Handy–Bessis bounds for the potential 2/r⁴ − 2/r (three dimensions, ℓ = 1)

A particle in three dimensions has H = p² + V(r), with V = 2/r⁴ − 2/r and ħ = 2m = 1. Its angular momentum is ℓ = 1. The continuous spectrum starts at 0. Bound the lowest level of this sector, E₀.

Bounds, including derived ones, are rounded outwards (lower ones down, upper ones up). Widths and widening factors come from the printed numbers.

The reduced radial function u obeys −u″ + Uu = Eu, with U = 2r⁻⁴ + 2r⁻² − 2r⁻¹, and vanishes at the origin faster than any power. The lowest state has no node, so μₜ = ∫rᵗu dr are the moments of a positive measure. For a test function h, (H − E)h = R with
  R = −h″ + (−2r⁻¹ + 2r⁻² + 2r⁻⁴ − E)h.
At E = E₀, ∫Ru dr = 0. Taking h = rᵗ for any integer t gives
  −Eμₜ − 2μₜ₋₁ − (t + 1)(t − 2)μₜ₋₂ + 2μₜ₋₄ = 0
With μ₀ = 1, in terms of E, μ₁, μ₋₁ and μ₋₂,
  μ₋₄ = 0.5E + μ₋₁ − μ₋₂
  μ₋₅ = 0.5Eμ₋₁ + μ₋₂
  μ₋₃ = 1 + 0.5Eμ₁ − μ₋₁
  μ₋₆ = 1 + E + 0.5Eμ₁ + μ₋₁ − 2μ₋₂ + 0.5Eμ₋₂

Their Hankel matrix must be positive, also when weighted by r. Where that fails, some h has R > 0, which the integral above forbids at E₀. At E = −0.246,
  h = r⁵ − 70r⁴ + 1900r³ − 24000r² + 132000r − 185200 + 127600r⁻¹ − 40000r⁻² + 5000r⁻³
  h″ = 20r³ − 840r² + 11400r − 48000 + 255200r⁻³ − 240000r⁻⁴ + 60000r⁻⁵
  R = 0.246r⁵ − 19.22r⁴ + 589.4r³ − 9004r² + 72874r − 309699.2 + 669589.6r⁻¹ − 683440r⁻² + 345230r⁻³ − 220400r⁻⁴ + 205200r⁻⁵ − 80000r⁻⁶ + 10000r⁻⁷
R is positive for r > 0, with minimum 26 at r ≈ 3.55. As h > 0 too, the local energy E + R/h exceeds E, and E₀ > −0.246 (Barta).
At E = −0.16,
  h = r⁴ − 60r³ + 1250r² − 9400r + 14600 − 8000r⁻¹ + 2000r⁻²
  h″ = 12r² − 360r + 2500 − 16000r⁻³ + 12000r⁻⁴
  R = 0.16r⁴ − 11.6r³ + 310r² − 3764r + 21138 − 49400r⁻¹ + 48020r⁻² − 22800r⁻³ + 21200r⁻⁴ − 16000r⁻⁵ + 4000r⁻⁶
R is positive for r > 0, with minimum 17 at r ≈ 10.0. Here h changes sign at r ≈ 1.12 and 13.1. Kept only where h < 0, so that hR < 0, the test function is a trial state of energy below E, so E₀ < −0.16.
The table has the best bounds found as more moments are used, each with an exactly checked h. Diagonalization guides the search for E. The interval's width is relative to the first excitation energy in this sector, E₁ − E₀ ≈ 0.121.

moments | matrix size | E₀ | width | seconds
r⁻³ to r | 3 | ≥ −0.431 | — | 0.03
r⁻⁴ to r² | 4 | ≥ −0.431 | — | 0.02
r⁻⁵ to r³ | 5 | ≥ −0.280 | — | 0.03
r⁻⁶ to r⁴ | 6 | [−0.280, −0.176] | 0.86 | 0.05
r⁻⁷ to r⁵ | 7 | [−0.239, −0.176] | 0.52 | 0.06
r⁻⁸ to r⁶ | 8 | [−0.239, −0.207] | 0.26 | 0.07
r⁻⁹ to r⁷ | 9 | [−0.232, −0.209] | 0.19 | 0.09
r⁻¹¹ to r⁹ | 11 | [−0.2274, −0.2193] | 0.067 | 0.1
r⁻¹³ to r¹¹ | 13 | [−0.2245, −0.2222] | 0.019 | 0.2
r⁻¹⁵ to r¹³ | 15 | [−0.22343, −0.22295] | 0.0040 | 0.3
r⁻¹⁷ to r¹⁵ | 17 | [−0.22318, −0.223091] | 7.4×10⁻⁴ | 0.4
r⁻²¹ to r¹⁹ | 21 | [−0.2231178, −0.22311648] | 1.1×10⁻⁵ | 0.7

With moments from r⁻¹¹ to r⁹: leaving out the matrix weighted by r widens the interval to [−0.238, −0.215], by a factor of 2.8.

Let E* be the lowest level for ℓ = 2. With test functions h,
  R = −h″ + (−2r⁻¹ + 6r⁻² + 2r⁻⁴ − E)h
  −Eμₜ − 2μₜ₋₁ − (t + 2)(t − 3)μₜ₋₂ + 2μₜ₋₄ = 0
  μ₋₄ = 0.5E + μ₋₁ − 3μ₋₂
  μ₋₅ = −2 − Eμ₁ + 6μ₋₁ + 0.5Eμ₋₁ + μ₋₂
  μ₋₃ = 1 + 0.5Eμ₁ − 3μ₋₁
At E = −0.14,
  h = r³ − 50r² + 700r − 1000 + 1000r⁻¹
  h″ = 6r − 100 + 2000r⁻³
  R = 0.14r³ − 9r² + 198r − 1740 + 6342r⁻¹ − 8100r⁻² + 5400r⁻³ − 2000r⁻⁴ + 2000r⁻⁵
R is positive for r > 0, with minimum 7.9 at r ≈ 6.58. Also h > 0, so E* > −0.14.
At E = −0.06,
  h = r⁴ − 150r³ + 8000r² − 150000r + 560000 − 570000r⁻¹ + 300000r⁻²
  h″ = 12r² − 900r + 16000 − 1140000r⁻³ + 1800000r⁻⁴
  R = 0.06r⁴ − 11r³ + 774r² − 25000r + 365602 − 2054500r⁻¹ + 4534000r⁻² − 3180000r⁻³ + 1120000r⁻⁴ − 1140000r⁻⁵ + 600000r⁻⁶
R is positive for r > 0, with minimum 85 at r ≈ 28.3. Here h changes sign at r ≈ 3.33 and 30.0, so E* < −0.06.
Moments from r⁻²¹ to r¹⁹ put E* in [−0.1101033, −0.110093], and E* − E₀ in [0.1130131, 0.1130248].